One proton and three neutrons in the 0d3/2 shell with a delta force: bounds on the lowest T = 1 level

One proton and three neutrons occupy one j = 3/2 orbit, a finite basis of 8 states, as in the simplest model of ³⁶Cl on a ³²S core. In MeV,
H = −2 n₀ − 1.2 n₁ − 0.4 n₂ − 1.2 n₃,
where n_J counts the pairs of angular momentum J = 0, …, 3 (isospin 1 for even J, 0 for odd). The pair energies are those of an attractive contact force, scaled and rounded. Bound E, the lowest of the three levels with isospin T = 1 and any total spin I.

After allowing for any numerical error, bounds are rounded outwards (lower ones down, upper ones up). The percentage comes from the printed numbers.

⟨H⟩ depends only on the mean n_J ≥ 0, so minimizing it under any conditions that every state obeys bounds E from below. There are 4·3/2 = 6 pairs, so E ≥ 6·(−2) = −12. Written as a sum over pairs, T² fixes Y = n₀ + n₂ at T(T + 1)/2 + 3·4·2/8 = 4. These sum rules give −10.400, at n₀ = 4 and n₁ = 2.

The square of the rank-k multipole operator (k = 1, …, 3) can't be negative. Recoupled into pairs, it is G_k = 4 + 2 Σ R_k(J) n_J ≥ 0, with R_k(J) = −4(−1)^J{3/2 3/2 J; 3/2 3/2 k} (a 6j symbol). The isovector one (k ≥ 1) is G′_k = 12 + 2 (Σ_(J even) − 3 Σ_(J odd)) R_k(J) n_J ≥ 0. The SO(5) quasi-spin Casimir gives n₀ = [(4 − v)(10 − v)/4 + t(t + 1) − 2]/4 at seniority v and reduced isospin t. State counting allows (v, t) = (2, 1) and (2, 0), with n₀ = 1 and 1/2, so 1/2 ≤ n₀ ≤ 1.

Of these 8 inequalities the minimum violates four. Each step imposes the violated one that raises the bound most.
1. Imposing n₀ ≤ 1 gives E ≥ −5.6000, at n₀ = 1, n₁ = 2 and n₂ = 3. In its place, G₁ (which was −6.9) would give −8.800, G₃ (which was −1.6) would give −8.800 and G′₃ (which was −3.2) would give no gain.
2. G₁ = 4 − (30 n₀ + 22 n₁ + 6 n₂ − 18 n₃)/15 is −32/15 there. Imposing G₁ ≥ 0 gains nothing, but moves the minimum to n₀ = 1, n₁ = 6/5, n₂ = 3 and n₃ = 4/5.
Now all 8 hold. The linear program's multipliers give a certificate, in which no term after the first is negative in this sector. Using Σ n_J = 6,
H = −5.6 + 1.6 (1 − n₀) + 0.8 (Y − 4) ≥ −5.6.
Leaving out one group at a time, the linear program falls to −7.200 without seniority, and can spare the G′_k, the even-rank G_k or the odd-rank G_k.

Trial states in this sector bound E from above. The best T = 1 vector in 4 determinants (3 ms), with n_J ≈ 1.00, 0.60, 3.00, 1.40, gives E ≤ −5.5999. Before rounding, the best vector is within 10⁻⁶ MeV of the linear program (<1 ms), so −5.6000 ≤ E ≤ −5.5999 MeV. The sum rules alone fell short by 300% of the 1.6 MeV spread of the pair energies.

With one proton, other numbers of neutrons and the least isospin that each allows, the lower bound and the upper one are:
neutrons | levels | linear program | E ≤
1 | 2 | −1.20 | −1.19
2 | 4 | −4.40 | −4.39
3 | 3 | −5.60 | −5.59
4 | 1 | −8.00 | −7.99
The second difference E(2) + E(4) − 2E(3) is therefore between −1.22 and −1.18 MeV. So E(3) lies above the mean of its neighbours.